Blume–Capel model on the rectangular lattice, with J₁, J₂, J₃, J₅ and D

The infinite rectangular lattice consists of the integer points (x, y), with metric R² = x² + 2y². Each site has a spin S = 0 or ±1, and H = Σ J SᵢSⱼ + Σ D Sᵢ², counting each pair once, with couplings labelled by symmetry class.

class | R² | example | pairs per site
1 | 1 | (0,0) to (1,0) | 1
2 | 2 | (0,0) to (0,1) | 1
3 | 3 | (0,0) to (1,1) | 2
5 | 6 | (0,0) to (2,1) | 2

Bound the ground-state energy per site, E₀, for (J₁, J₂, J₃, J₅, D) = (6, 3, −2, −3, 6), (−5, 4, 1, −2, 1), (10, −7, 9, 7, 20), (4, 2, 2, 1, 5), (4, −2, 1, 4, 1), (3, 1, 2, −1, 2) and (−8, 1, −2, −1, 3).

With spatial averages Q = ⟨S²⟩ and C = ⟨SᵢSⱼ⟩, the energy per site is E = J₁C₁ + J₂C₂ + 2J₃C₃ + 2J₅C₅ + DQ. An inequality that holds in every state of a small cluster can be averaged over all the cluster's symmetry images. That makes it a linear constraint on these moments in any configuration, periodic or not. Below, a, b, c, … are the values on a cluster's sites, in order, and brackets give the classes of their pairs. Each step adds a constraint that the last optimum violates, and minimizes E again. The steps were picked from a wider search, with the final certificate known.

For (6, 3, −2, −3, 6), E = 6Q + 6C₁ + 3C₂ − 4C₃ − 6C₅. Term by term, E ≥ −19 at the moments (Q, C₁, C₂, C₃, C₅) = (0, −1, −1, 1, 1).
On the pair a (0,0), b (2,1) [in class 5], the integer N = a−b has ⟨N⟩ = 0 and ⟨N²⟩ = 2Q − 2C₅, so N(N−1) ≥ 0 gives L₁ = Q − C₅ ≥ 0. It was −1 at the last optimum; now linear programming gives E ≥ −13 at (0, −1, −1, 1, 0).
On (0,0), (1,1) [in class 3], (a−b)(a−b−1) ≥ 0 gives L₂ = Q − C₃ ≥ 0. It was −1, but (1, −1, −1, 1, 1) still reaches −13.
On the triangle a (0,0), b (1,0), c (2,1) [ab in class 1; bc in 3; ac in 5], a² + c² + ab − 2ac − bc ≥ 0 in all 3³ states, so L₃ = 2Q + C₁ − C₃ − 2C₅ ≥ 0. It was −2; now E ≥ −7 at (1, −1, −1, 1, 0).
On the sites of L₃, a² + b² + 2ab − ac − bc ≥ 0 in all 3³ states, so L₄ = 2Q + 2C₁ − C₃ − C₅ ≥ 0. It was −1; now E ≥ −5 at (1, −1, −1, −1, 1).
On (0,0), (1,0), (0,1) [ab in 1; ac in 2; bc in 3], a² + c² + ab + 2ac + bc ≥ 0 in all 3³ states, so L₅ = 2Q + C₁ + 2C₂ + C₃ ≥ 0. It was −2, but (1, −1/2, −1, 1/2, 1/2) still reaches −5.
On the sites of L₃, ab − ac − bc ≥ −1 in all 3³ states, so L₆ = 1 + C₁ − C₃ − C₅ ≥ 0. It was −1/2; now E ≥ −11/3 at (2/3, 0, −1, 2/3, 1/3).
On (0,0), (0,1) [in class 2], a² + b² + 2ab ≥ 0 in all 3² states, so L₇ = Q + C₂ ≥ 0. It was −1/3; now E ≥ −10/3 at (2/3, −1/3, −2/3, 1/3, 1/3).
The certificate is E + 10/3 = (7/6)L₃ + (1/3)L₄ + (5/6)L₅ + (10/3)L₆ + (4/3)L₇, in which no term is negative. From above, a search of periodic cells suggests S = −1 where 2x + 3y ≡ 0, 1 mod 6; S = +1 for 3, 4; otherwise S = 0 (6-site cell). Per cell SᵢSⱼ sums to −2 over 6, −4 over 6, 4 over 12 and 4 over 12 pairs, which matches the optimum, so E₀ = −10/3.
Relative to the ordering energy (a uniformly random configuration’s energy minus this one’s), 4 + 10/3 = 22/3, the gap went 214%, 132%, 132%, 50%, 23%, 23%, 4.5%, 0, and dropping one constraint reopens it to 6.4% (L₃), 2.3% (L₄), 23% (L₅), 23% (L₆) or 4.5% (L₇). For general couplings the multipliers are (4J₃ + D − 2J₁ − J₂ − 8J₅)/6 on L₃, (J₁ − J₂ − 2J₃ + 4J₅ + D)/3 on L₄, (2J₁ + J₂ + 8J₃ − 4J₅ − D)/6 on L₅, (J₁ + 2J₂ − 2J₃ − 2J₅ − 2D)/3 on L₆ and (2J₂ + 4J₅ + D − 2J₁ − 8J₃)/3 on L₇. Varying J₃ alone, the proof holds for −21/8 ≤ J₃ ≤ −3/2. Above −3/2 the structure is beaten by S = −1 where x + 2y ≡ 0, 1 mod 4; otherwise S = +1 (4-site cell), with moments (1, 0, −1, 0, 1).

For (−5, 4, 1, −2, 1), E = Q − 5C₁ + 4C₂ + 2C₃ − 4C₅. With L₁ to L₇, E ≥ −14 at (1, 1, −1, −1, 1).
On the sites of L₃, (b+c−2a)(b+c−2a−1) ≥ 0 gives L₈ = 3Q − 2C₁ + C₃ − 2C₅ ≥ 0. It was −2; now E ≥ −10 at (1, 1, −1, −1, 0).
On the sites of L₃, (2b+c−3a)(2b+c−3a−1) ≥ 0 gives L₉ = 7Q − 6C₁ + 2C₃ − 3C₅ ≥ 0. It was −1, but (1, 1, −1, 1, 1) still reaches −10.
On the sites of L₅, (2a−3b+c)(2a−3b+c−1) ≥ 0 gives L₁₀ = 7Q − 6C₁ + 2C₂ − 3C₃ ≥ 0. It was −4; now E ≥ −59/6 at (1, 5/6, −1, 0, 2/3).
On the sites of L₃, −ab − ac + bc ≥ −1 in all 3³ states, so L₁₁ = 1 − C₁ + C₃ − C₅ ≥ 0. It was −1/2; now E ≥ −26/3 at (1, 5/9, −1, 5/9, 1).
On the sites of L₅, −ab + ac − bc ≥ −1 in all 3³ states, so L₁₂ = 1 − C₁ + C₂ − C₃ ≥ 0. It was −10/9; now E ≥ −7 at (1, 0, −1, 0, 1).
The certificate is E + 7 = (1/2)L₁ + (1/2)L₇ + (7/2)L₁₁ + (3/2)L₁₂ + 2(1 + C₂). Take S = −1 where x + 2y ≡ 0, 1 mod 4; otherwise S = +1 (4-site cell). Per cell SᵢSⱼ sums to 0 over 4, −4 over 4, 0 over 8 and 8 over 8 pairs, which matches the optimum, so E₀ = −7.
Relative to the ordering energy, 2/3 + 7 = 23/3, the gap went 91%, 39%, 39%, 37%, 22%, 0, and dropping one constraint reopens it to 35% (L₁₁) or 22% (L₁₂). Dropping just L₁ or L₇ costs nothing. The simpler choice of S = −1 where y ≡ 0 mod 2; otherwise S = +1 (2-site cell) has moments (1, 1, −1, −1, −1), so the certificate's nonzero term is L₁ = 2, and it lies (1/2)·2 = 1 above the lower bound.

For (10, −7, 9, 7, 20), E = 20Q + 10C₁ − 7C₂ + 18C₃ + 14C₅. With L₁ to L₁₂, E ≥ −49 at (0, −1, 1, −1, −1).
On the sites of L₇, (a−b)(a−b−1) ≥ 0 gives L₁₃ = Q − C₂ ≥ 0. It was −1; now E ≥ −71/2 at (1/2, −1, 1/2, −1, −1).
On the sites of L₁, a² + b² + 2ab ≥ 0 in all 3² states, so L₁₄ = Q + C₅ ≥ 0. It was −1/2; now E ≥ −29 at (1, −1, 1, −1, −1).
On the sites of L₃, b² + c² + ab + ac + 2bc ≥ 0 in all 3³ states, so L₁₅ = 2Q + C₁ + 2C₃ + C₅ ≥ 0. It was −2; now E ≥ −11 at (1, −1, 1, 0, −1).
On the sites of L₃, a² + c² + ab + 2ac + bc ≥ 0 in all 3³ states, so L₁₆ = 2Q + C₁ + C₃ + 2C₅ ≥ 0. It was −1; now E ≥ −9 at (1, 1, 1, −1, −1).
On the sites of L₅, a² + c² − ab − 2ac + bc ≥ 0 in all 3³ states, so L₁₇ = 2Q − C₁ − 2C₂ + C₃ ≥ 0. It was −2; now E ≥ −8 at (1, −1/2, 1, −1/2, −1/2).
On the sites of L₃, ab + ac + bc ≥ −1 in all 3³ states, so L₁₈ = 1 + C₁ + C₃ + C₅ ≥ 0. It was −1/2; now E ≥ −16/3 at (2/3, −1/3, 2/3, −1/3, −1/3).
The certificate is E + 16/3 = (10/3)L₁₃ + (13/3)L₁₅ + (13/6)L₁₆ + (11/6)L₁₇ + (16/3)L₁₈. Take S = −1 where x ≡ 0 mod 3; S = +1 for 1; otherwise S = 0 (3-site cell). Per cell SᵢSⱼ sums to −1 over 3, 2 over 3, −2 over 6 and −2 over 6 pairs, which matches the optimum, so E₀ = −16/3.
Relative to the ordering energy, 40/3 + 16/3 = 56/3, the gap went 234%, 162%, 127%, 30%, 20%, 14%, 0, and dropping one constraint reopens it to 5.1% (L₁₃), 22% (L₁₅), 4.6% (L₁₆), 20% (L₁₇) or 14% (L₁₈). As C₃ = −1/3 − (2/3)L₁₃ + (1/3)L₁₅ − (1/3)L₁₆ + (1/3)L₁₇ + (1/3)L₁₈, any configuration within ε of E₀ has −1/3 − (1/5)ε ≤ C₃ ≤ −1/3 + (2/11)ε.

For (4, 2, 2, 1, 5), E = 5Q + 4C₁ + 2C₂ + 4C₃ + 2C₅. With L₁ to L₁₈, E ≥ −8/7 at (4/7, −5/7, −1/7, −1/7, −1/7).
On the rectangle a (0,0), b (1,0), c (0,1), d (1,1), add these lines, whose means follow the arrows:
  a² + b² + c² + d² → 4Q
  2(ab + cd) → 4C₁
  2(ac + bd) → 4C₂
  2(ad + bc) → 4C₃
Over 3⁴ states the least sum is 0, so L₁₉ = Q + C₁ + C₂ + C₃ ≥ 0. It was −3/7; now E ≥ −2/7 at (4/7, −5/7, 2/7, −1/7, −1/7).
On the sites of L₃, a² + b² + 2ab + ac + bc ≥ 0 in all 3³ states, so L₂₀ = 2Q + 2C₁ + C₃ + C₅ ≥ 0. It was −4/7; now E ≥ 0 at (0, 0, 0, 0, 0).
The certificate is E = (1/2)L₁₅ + (1/2)L₁₆ + 2L₁₉ + (1/2)L₂₀. Take S = 0 everywhere. Per cell SᵢSⱼ sums to 0 over 1, 0 over 1, 0 over 2 and 0 over 2 pairs, which matches the optimum, so E₀ = 0.
Relative to the ordering energy, 10/3, the gap went 34%, 8.6%, 0, and dropping one constraint reopens it to 8.6% (L₁₅), 6.0% (L₁₆), 30% (L₁₉) or 8.6% (L₂₀). For general couplings the multipliers are 2D − J₁ − 2J₃ − 2J₅ on L₁₄, (2J₃ + D − J₁ − J₂ − 2J₅)/2 on L₁₅, (J₁ + J₂ + 2J₃ + 6J₅ − 3D)/2 on L₁₆, J₂ on L₁₉ and (J₁ − J₂ − 2J₃ − 2J₅ + D)/2 on L₂₀. Varying J₅ alone, the proof holds for 5/6 ≤ J₅ ≤ 1.

For (4, −2, 1, 4, 1), E = Q + 4C₁ − 2C₂ + 2C₃ + 8C₅. With L₁ to L₂₀, E ≥ −11 at (1, −1, 1, 1, −1).
On the sites of L₅, ab − ac − bc ≥ −1 in all 3³ states, so L₂₁ = 1 + C₁ − C₂ − C₃ ≥ 0. It was −2; now E ≥ −9 at (1, 0, 1, 0, −1).
The certificate is E + 9 = L₁₃ + 3L₁₈ + L₂₁ + 5(1 + C₅). Take S = −1 where x ≡ 0, 1 mod 4; otherwise S = +1 (4-site cell). Per cell SᵢSⱼ sums to 0 over 4, 4 over 4, 0 over 8 and −8 over 8 pairs, which matches the optimum, so E₀ = −9.
Relative to the ordering energy, 2/3 + 9 = 29/3, the gap went 21%, 0, and dropping one constraint reopens it to 21% (L₂₁). Dropping just L₁₃ or L₁₈ costs nothing. The simpler choice of S = −1 where x + y ≡ 0 mod 2; otherwise S = +1 (2-site cell) has moments (1, −1, −1, 1, −1), so the certificate's nonzero term is L₁₃ = 2, and it lies 2 above the lower bound.

For (3, 1, 2, −1, 2), E = 2Q + 3C₁ + C₂ + 4C₃ − 2C₅. With L₁ to L₂₁, E ≥ −6 at (1, −1, 1, −1, 1).
The certificate is E + 6 = (1/2)L₁₃ + (3/2)L₁₉ + (3/2)(1 + C₁) + (5/2)(1 + C₃) + 2(1 − C₅). Take S = −1 where x ≡ 0 mod 2; otherwise S = +1 (2-site cell). Per cell SᵢSⱼ sums to −2 over 2, 2 over 2, −4 over 4 and 4 over 4 pairs, which matches the optimum, so E₀ = −6.
Relative to the ordering energy, 4/3 + 6 = 22/3, dropping one constraint reopens the gap to 14% (L₁₉). Dropping just L₁₃ costs nothing. As C₂ = 1 − (1/2)L₁₃ + (1/2)L₁₉ − (1/2)(1 + C₁) − (1/2)(1 + C₃), and C₂ ≤ 1 always, any configuration within ε of E₀ has 1 − ε ≤ C₂ ≤ 1.

For (−8, 1, −2, −1, 3), E = 3Q − 8C₁ + C₂ − 4C₃ − 2C₅. With L₁ to L₂₁, E ≥ −10 at (1, 1, 1, 1, 1).
The certificate is E + 10 = 2L₁ + L₂ + L₁₂ + 7(1 − C₁) + 2(1 − C₃). Take S = +1 everywhere. Per cell SᵢSⱼ sums to 1 over 1, 1 over 1, 2 over 2 and 2 over 2 pairs, which matches the optimum, so E₀ = −10.
For general couplings the multipliers are −2J₅ on L₁, 2J₅ + D on L₂, J₂ on L₁₂, −J₁ − J₂ on (1 − C₁) and −J₂ − 2J₃ − 2J₅ − D on (1 − C₃). Varying J₅ alone, the proof holds for −3/2 ≤ J₅ ≤ 0.

The searches whose results were kept took 0.4 s.